A parabolic quantum dot with Rashba coupling in a magnetic field

An electron in the continuum plane has H = ½π² + ½r² + 1.5(σ_xπ_y − σ_yπ_x) − 0.1σ_z, with π = p + 0.75(−y, x) for a field B = 1.5, Pauli matrices σ and ħ = m = e = 1. Enclose E, the lowest level with J = L_z + σ_z/2 = 3/2.

Bounds, including intermediate ones, are rounded outwards (lower ones down, upper ones up). Relative gaps and percentages come from the printed numbers.

The Fock–Darwin frequencies are Ω = √(1 + 0.5625) = 1.25 and Ω ± B/2 = 2 and 0.5. With n₊ and n₋ circular quanta, L_z = n₊ − n₋ and the energy is 1.25 + 2n₊ + ½n₋ − 0.1σ_z. The coupling raises n₊ while turning ↑ to ↓, with the squared element (1.5·2)²(n₊ + 1)/1.25 = 7.2(n₊ + 1), and raises n₋ while turning ↓ to ↑, with 0.45(n₋ + 1). The sector is a chain with energies aᵢ and bonds bᵢ from i to i + 1:
i | n₊, n₋, spin | aᵢ | bᵢ²
0 | 1, 0, ↑ | 3.15 | 14.4
1 | 2, 0, ↓ | 5.35 | 0.45
2 | 2, 1, ↑ | 5.65 | 21.6
3 | 3, 1, ↓ | 7.85 | 0.9
4 | 3, 2, ↑ | 8.15 | 28.8
5 | 4, 2, ↓ | 10.35 | 1.35
6 | 4, 3, ↑ | 10.65 | 36
7 | 5, 3, ↓ | 12.85 | 1.8

Read as a gauge field, the coupling costs 2.25, and the diamagnetic inequality gives H ≥ 1 − 2.25 − 0.1 = −1.35. Completing a square on each mode instead leaves 1.25 − 0.1 − 3.6 for ↑ and 1.25 + 0.1 − 0.9 for ↓, so H ≥ −2.45.

Cutting the chain gives upper bounds. For lower bounds, Cauchy–Schwarz trades each bond b of the tail for shifts −w and −b²/w of its two sites. If the tail then stays above ε, there are at most as many levels below ε as negative pivots dᵢ = aᵢ − ε − bᵢ²/dᵢ₊₁.

Keep 3 sites, with w alternating between 3 and 0.19 from b₂ on. Site 3 becomes 7.85 − 0.19 − 21.6/3 ≥ 0.460, and site 4 becomes 8.15 − 3 − 0.9/0.19 ≥ 0.413. Every two sites these rise by 0.10 and 0.13. At ε = 0.230:
  d₂ = 5.42 − 3 ≈ 2.42
  d₁ = 5.12 − 0.45/2.42 ≈ 4.934
  d₀ = 2.92 − 14.4/4.934 ≈ 0.0015
With no negative pivots, E ≥ 0.230. The plain cut at ε = 0.269 has
  d₂ = 5.381
  d₁ = 5.081 − 0.45/5.381 ≈ 4.997372
  d₀ = 2.881 − 14.4/4.997372 ≈ −0.00051
With one negative pivot, E ≤ 0.269.

Keep 6 sites, with w alternating between 0.18 and 2.9 from b₅ on. Site 6 becomes 10.65 − 2.9 − 1.35/0.18 ≥ 0.250000, and site 7 becomes 12.85 − 0.18 − 36/2.9 ≥ 0.256206. Every two sites these rise by 0 and 0.017. At ε = 0.233480:
  d₅ = 10.11652 − 0.18 ≈ 9.9365
  d₄ = 7.91652 − 28.8/9.9365 ≈ 5.0181
  d₃ = 7.61652 − 0.9/5.0181 ≈ 7.43717
  d₂ = 5.41652 − 21.6/7.43717 ≈ 2.5121895
  d₁ = 5.11652 − 0.45/2.5121895 ≈ 4.9373934
  d₀ = 2.91652 − 14.4/4.9373934 ≈ 0.0000013
With no negative pivots, E ≥ 0.233480. The plain cut at ε = 0.233499 has
  d₅ = 10.116501
  d₄ = 7.916501 − 28.8/10.116501 ≈ 5.0696669
  d₃ = 7.616501 − 0.9/5.0696669 ≈ 7.438974544
  d₂ = 5.416501 − 21.6/7.438974544 ≈ 2.512874986
  d₁ = 5.116501 − 0.45/2.512874986 ≈ 4.937423249
  d₀ = 2.916501 − 14.4/4.937423249 ≈ −0.000000032
With one negative pivot, E ≤ 0.233499.

In exact arithmetic, with gaps relative to the oscillator energy 1.25:
sites | first w | lower | upper | relative gap | seconds
1 | 3 | 0.1 | 3.2 | 2.5 | 0.04
2 | 0.19 | 0.229 | 0.300 | 0.057 | 0.04
3 | 3 | 0.230 | 0.269 | 0.031 | 0.04
4 | 0.18 | 0.2334 | 0.2352 | 0.0014 | 0.04
5 | 2.9 | 0.23348 | 0.23413 | 5.2e-4 | 0.04
6 | 0.18 | 0.233480 | 0.233499 | 1.5e-5 | 0.04
8 | 0.18 | 0.23348085 | 0.23348096 | 8.8e-8 | 0.05

The eigenstate's weights on sites 0 to 5 are about 0.6060, 0.3580, 0.0255, 0.0100, 3.6e-4 and 1.0e-4 (uncertified). They give ⟨σ_z⟩ ≈ 0.264. Second-order perturbation theory from site 0 gives 3.15 − 14.4/2.2 ≈ −3.395, which is below the best lower bound by 290% of 1.25.

The lowest level at six values of J:
J | without the coupling | lower | upper
3/2 | 3.15 | 0.23348 | 0.23349
1/2 | 1.15 | −0.71804 | −0.71803
−1/2 | 1.35 | −0.44134 | −0.44133
−3/2 | 1.85 | −0.12565 | −0.12564
−5/2 | 2.35 | 0.21365 | 0.21366
−7/2 | 2.85 | 0.56925 | 0.56926
Of these, J = 1/2 is the lowest.